From DQ towards DQG, one inequality at a time: HPO with O–P–H at 135°, (10e, 8o)

The model geometry is Cs, with these bond lengths in Å: P–O 1.50; P–H 1.48. Angle: H–P–O 105°. From there the angle O–P–H is set to 135°. H is the Coulomb Hamiltonian of 10 electrons in the 8 natural orbitals of a ¹A′ CASSCF/cc-pVDZ solution, with 7 inner orbitals (6 a′, 1 a″) kept full. This finite model is defined by its integrals in double precision, and its lower bounds say nothing about the continuum.

Orbitals (Cs labels; main atomic weights; outer means beyond the valence shells):
1 (a′): mainly s; O 2s 68%, P 3s 22%
2 (a′): mixed; P 3s 45%, P 3p 24%
3 (a′): mixed; O 2p 78%, P 3p 14%
4 (a′): on O; O 2p 78%, P 3p 13%
5 (a″): π(P–O); O 2p 70%, P 3p 29%
6 (a″): π*(P–O); P 3p 62%, O 2p 28%, non-valence 10%
7 (a′): σ*(P–O); P 3p 33%, O 2p 18%, P 3s 12%, non-valence 24%
8 (a′): partly outer

The determinant Φ with occupations |22222000⟩ lies at −416.0972 hartree. E is H's lowest singlet eigenvalue, in millihartree (mEh) from there, and −E will be called the correlation energy. Starting from the DQ lower bound, how much does each short violated inequality of type G buy?

Energy bounds are rounded outwards (lower ones down, upper ones up). The gaps and percentages that follow come from the printed numbers.

⟨H⟩ is linear in the one- and two-electron density matrices (the moments), so its minimum under conditions that every state obeys is a lower bound, here certified in interval arithmetic. The minimizing moments are called the optimum. With annihilators a, occupations n = a†a and their total N, ⟨B†B⟩ ≥ 0 for any linear combination B of monomials aa (D), a†a† (Q) or a†a (G). The moments are spin-invariant, and obey the sum rules ⟨X(N − 10)⟩ = ⟨XS_z⟩ = 0 for X = 1 or a†a.

Full CI (616 ¹A′ functions) gives a state Ψ with the leading weights |22222000⟩ 0.938, |22220200⟩ 0.018, |22211110⟩ 0.013, |22121101⟩ 0.0085, |22202020⟩ 0.0062, |22112011⟩ 0.0057 and occupations 1.998, 1.996, 1.976, 1.964, 1.938, 0.067, 0.037, 0.025. Ψ proves E ≤ −128.53 and is numerically exact, so a lower bound's gap to that is its own slack. DQ gives E ≥ −764.0, a gap of 494% of the correlation energy, and DQG gives E ≥ −135.73 (5.6%, in 0.4 s). Each step below finds a few monomials that expose a violation in the last optimum, imposes the condition on all their combinations (a small block of its matrix), and minimizes again. Progress is given as a share of the way from DQ to DQG. Moments are uncertified, and those of the DQ optimum include the occupations 1.994, 1.973, 1.743, 1.742, 1.739, 0.272, 0.266, 0.272.

Step 1. The optimum violates G on orbitals 4 [on O], 5 [π(P–O)], 6 [π*(P–O)] and 7 [σ*(P–O)]. Take B₁ = a†₆↓a₅↓, B₂ = a†₅↑a₆↑ and B₃ = a†₄↑a₇↑.
rounded mean of | Ψ | DQ
B₁†B₁ = n₅↓(1−n₆↓) = n₅↓ − n₅↓n₆↓ | 0.965 | 0.864
B₂†B₂ = (1−n₅↑)n₆↑ = n₆↑ − n₅↑n₆↑ | 0.030 | 0.131
B₃†B₃ = (1−n₄↑)n₇↑ = n₇↑ − n₄↑n₇↑ | 0.017 | 0.129
B₁†B₂ = a†₅↓a₆↓a†₅↑a₆↑ = a†₅↑a†₅↓a₆↓a₆↑ | −0.135 | −0.340
B₁†B₃ = a†₅↓a₆↓a†₄↑a₇↑ = −a†₄↑a†₅↓a₇↑a₆↓ | −0.067 | −0.328
B₂†B₃ = a†₆↑a₅↑a†₄↑a₇↑ = −a†₄↑a†₆↑a₇↑a₅↑ | 0.018 | 0.001
For B = B₁ + B₂ + B₃, the last column gives ⟨B†B⟩ = 0.864 + 0.131 + 0.129 − 2×0.340 − 2×0.328 + 2×0.001 = −0.210, against 0.644 in Ψ. Then E ≥ −737.4, up by 26.6, and 4.2% of the way.

Step 2. The optimum violates G on orbitals 3 [mixed], 4 [on O], 5 [π(P–O)], 6 [π*(P–O)], 7 [σ*(P–O)] and 8 [partly outer]. Take B₁ = a†₈↑a₃↑, B₂ = a†₅↓a₆↓ and B₃ = a†₄↑a₇↑.
rounded mean of | Ψ | after step 1
B₁†B₁ = n₃↑(1−n₈↑) = n₃↑ − n₃↑n₈↑ | 0.987 | 0.858
B₂†B₂ = (1−n₅↓)n₆↓ = n₆↓ − n₅↓n₆↓ | 0.030 | 0.136
B₃†B₃ = (1−n₄↑)n₇↑ = n₇↑ − n₄↑n₇↑ | 0.017 | 0.134
B₁†B₂ = a†₃↑a₈↑a†₅↓a₆↓ = −a†₃↑a†₅↓a₈↑a₆↓ | 0.053 | 0.402
B₁†B₃ = a†₃↑a₈↑a†₄↑a₇↑ = −a†₃↑a†₄↑a₈↑a₇↑ | 0.034 | 0.333
B₂†B₃ = a†₆↓a₅↓a†₄↑a₇↑ = −a†₄↑a†₆↓a₇↑a₅↓ | 0.013 | −0.059
For B = B₁ − B₂ − B₃, the last column gives ⟨B†B⟩ = 0.858 + 0.136 + 0.134 − 2×0.402 − 2×0.333 − 2×0.059 = −0.460, against 0.886 in Ψ. Then E ≥ −695.3, up by 42.1, and 11% of the way.

Step 3. The optimum violates G on orbitals 3 [mixed], 5 [π(P–O)], 6 [π*(P–O)] and 8 [partly outer]. Take B₁ = a†₅↑a₃↑ and B₂ = a†₆↓a₈↓.
rounded mean of | Ψ | after step 2
B₁†B₁ = n₃↑(1−n₅↑) = n₃↑ − n₃↑n₅↑ | 0.029 | 0.023
B₂†B₂ = (1−n₆↓)n₈↓ = n₈↓ − n₆↓n₈↓ | 0.010 | 0.009
B₁†B₂ = a†₃↑a₅↑a†₆↓a₈↓ = a†₃↑a†₆↓a₈↓a₅↑ | 0.003 | 0.111
In the last column the cross term's size exceeds the Cauchy–Schwarz limit √(0.023×0.009) = 0.014. For B = B₁ − B₂, ⟨B†B⟩ = 0.023 + 0.009 − 2×0.111 = −0.190, against 0.033 in Ψ. Then E ≥ −688.2, up by 7.1, and 12% of the way.

Step 4. The optimum violates G on orbitals 3 [mixed], 4 [on O], 5 [π(P–O)], 6 [π*(P–O)], 7 [σ*(P–O)] and 8 [partly outer]. Take B₁ = a†₇↓a₄↓, B₂ = a†₅↓a₆↓ and B₃ = a†₃↑a₈↑.
rounded mean of | Ψ | after step 3
B₁†B₁ = n₄↓(1−n₇↓) = n₄↓ − n₄↓n₇↓ | 0.981 | 0.845
B₂†B₂ = (1−n₅↓)n₆↓ = n₆↓ − n₅↓n₆↓ | 0.030 | 0.151
B₃†B₃ = (1−n₃↑)n₈↑ = n₈↑ − n₃↑n₈↑ | 0.011 | 0.114
B₁†B₂ = a†₄↓a₇↓a†₅↓a₆↓ = −a†₄↓a†₅↓a₇↓a₆↓ | −0.045 | −0.310
B₁†B₃ = a†₄↓a₇↓a†₃↑a₈↑ = −a†₃↑a†₄↓a₈↑a₇↓ | 0.044 | 0.270
B₂†B₃ = a†₆↓a₅↓a†₃↑a₈↑ = −a†₃↑a†₆↓a₈↑a₅↓ | −0.012 | 0.093
For B = B₁ + 2B₂ − 2B₃, the last column gives ⟨B†B⟩ = 0.845 + 4×0.151 + 4×0.114 − 4×0.310 − 4×0.270 − 8×0.093 = −1.159, against 0.885 in Ψ. Then E ≥ −659.3, up by 28.9, and 17% of the way.

Step 5. The optimum violates G on orbitals 3 [mixed], 5 [π(P–O)], 6 [π*(P–O)] and 8 [partly outer]. Take B₁ = a†₈↓a₃↓, B₂ = a†₆↑a₅↑ and B₃ = a†₃↑a₈↑.
rounded mean of | Ψ | after step 4
B₁†B₁ = n₃↓(1−n₈↓) = n₃↓ − n₃↓n₈↓ | 0.987 | 0.875
B₂†B₂ = n₅↑(1−n₆↑) = n₅↑ − n₅↑n₆↑ | 0.965 | 0.793
B₃†B₃ = (1−n₃↑)n₈↑ = n₈↑ − n₃↑n₈↑ | 0.011 | 0.109
B₁†B₂ = a†₃↓a₈↓a†₆↑a₅↑ = −a†₃↓a†₆↑a₈↓a₅↑ | −0.012 | 0.008
B₁†B₃ = a†₃↓a₈↓a†₃↑a₈↑ = a†₃↑a†₃↓a₈↓a₈↑ | −0.059 | −0.339
B₂†B₃ = a†₅↑a₆↑a†₃↑a₈↑ = −a†₃↑a†₅↑a₈↑a₆↑ | 0.040 | 0.314
For B = B₁ − B₂ + 2B₃, the last column gives ⟨B†B⟩ = 0.875 + 0.793 + 4×0.109 − 2×0.008 − 4×0.339 − 4×0.314 = −0.524, against 1.624 in Ψ. Then E ≥ −636.3, up by 23.0, and 20% of the way.

Step 6. The optimum violates G on orbitals 3 [mixed], 4 [on O], 5 [π(P–O)], 6 [π*(P–O)], 7 [σ*(P–O)] and 8 [partly outer]. Take B₁ = a†₆↓a₅↓, B₂ = a†₄↓a₇↓ and B₃ = a†₃↑a₈↑.
rounded mean of | Ψ | after step 5
B₁†B₁ = n₅↓(1−n₆↓) = n₅↓ − n₅↓n₆↓ | 0.965 | 0.793
B₂†B₂ = (1−n₄↓)n₇↓ = n₇↓ − n₄↓n₇↓ | 0.017 | 0.147
B₃†B₃ = (1−n₃↑)n₈↑ = n₈↑ − n₃↑n₈↑ | 0.011 | 0.114
B₁†B₂ = a†₅↓a₆↓a†₄↓a₇↓ = −a†₄↓a†₅↓a₇↓a₆↓ | −0.045 | −0.267
B₁†B₃ = a†₅↓a₆↓a†₃↑a₈↑ = −a†₃↑a†₅↓a₈↑a₆↓ | 0.053 | 0.298
B₂†B₃ = a†₇↓a₄↓a†₃↑a₈↑ = −a†₃↑a†₇↓a₈↑a₄↓ | −0.010 | 0.110
For B = B₁ + B₂ − B₃, the last column gives ⟨B†B⟩ = 0.793 + 0.147 + 0.114 − 2×0.267 − 2×0.298 − 2×0.110 = −0.296, against 0.817 in Ψ. Then E ≥ −608.9, up by 27.4, and 25% of the way.

Step 7. The optimum violates G on orbitals 7 [σ*(P–O)] and 8 [partly outer]. For B = a†₇↑a₈↑, B†B = (1−n₇↑)n₈↑ = n₈↑ − n₇↑n₈↑ has the mean 0.011 in Ψ, but −0.057 in that optimum. Then E ≥ −606.5, up by 2.4, and 25% of the way.

Step 8. The optimum violates G on orbitals 3 [mixed], 4 [on O], 7 [σ*(P–O)] and 8 [partly outer]. Take B₁ = a†₇↓a₄↓, B₂ = a†₄↑a₇↑ and B₃ = a†₃↑a₈↑.
rounded mean of | Ψ | after step 7
B₁†B₁ = n₄↓(1−n₇↓) = n₄↓ − n₄↓n₇↓ | 0.981 | 0.862
B₂†B₂ = (1−n₄↑)n₇↑ = n₇↑ − n₄↑n₇↑ | 0.017 | 0.123
B₃†B₃ = (1−n₃↑)n₈↑ = n₈↑ − n₃↑n₈↑ | 0.011 | 0.116
B₁†B₂ = a†₄↓a₇↓a†₄↑a₇↑ = a†₄↑a†₄↓a₇↓a₇↑ | −0.082 | −0.345
B₁†B₃ = a†₄↓a₇↓a†₃↑a₈↑ = −a†₃↑a†₄↓a₈↑a₇↓ | 0.044 | 0.231
B₂†B₃ = a†₇↑a₄↑a†₃↑a₈↑ = −a†₃↑a†₇↑a₈↑a₄↑ | −0.011 | 0.033
For B = B₁ + 2B₂ − 2B₃, the last column gives ⟨B†B⟩ = 0.862 + 4×0.123 + 4×0.116 − 4×0.345 − 4×0.231 − 8×0.033 = −0.750, against 0.677 in Ψ. Then E ≥ −591.6, up by 14.9, and 27% of the way.

Step 9. The optimum violates G on orbitals 7 [σ*(P–O)] and 8 [partly outer]. For B = a†₇↑a₈↓, B†B = (1−n₇↑)n₈↓ = n₈↓ − n₇↑n₈↓ has the mean 0.010 in Ψ, but −0.034 in that optimum. Then E ≥ −590.8, up by 0.8, and 28% of the way.

Step 10. The optimum violates G on orbitals 2 [mixed], 6 [π*(P–O)] and 7 [σ*(P–O)]. Take B₁ = a†₂↑a₆↓ and B₂ = a†₆↑a₇↓.
rounded mean of | Ψ | after step 9
B₁†B₁ = (1−n₂↑)n₆↓ = n₆↓ − n₂↑n₆↓ | 0.001 | 0.051
B₂†B₂ = (1−n₆↑)n₇↓ = n₇↓ − n₆↑n₇↓ | 0.012 | 0.011
B₁†B₂ = a†₆↓a₂↑a†₆↑a₇↓ = −a†₆↑a†₆↓a₇↓a₂↑ | 0.000 | 0.059
In the last column the cross term's size exceeds the Cauchy–Schwarz limit √(0.051×0.011) = 0.024. For B = B₁ − B₂, ⟨B†B⟩ = 0.051 + 0.011 − 2×0.059 = −0.056, against 0.013 in Ψ. Then E ≥ −589.9, up by 0.9, and 28% of the way.

Some later steps, taken in the same way:
step | type | the block's lowest eigenvalue | E ≥ | of the way | gap over −E
15 | G | −0.025 | −580.8 | 29% | 352%
20 | G | −0.0095 | −576.1 | 30% | 348%
30 | G | −0.011 | −573.7 | 30% | 346%
40 | G | −0.0057 | −571.5 | 31% | 345%

At step 10, withdrawing the block of step 1, 2, 3, 4, 5, 6, 7, 8, 9 or 10 would cost 49.1, 47.6, under 0.1, 45.9, 32.4, 37.7, 2.9, 16.2, 0.9 or 0.9 mEh. After step 40, the whole matrix still has an eigenvalue of −0.93 in G.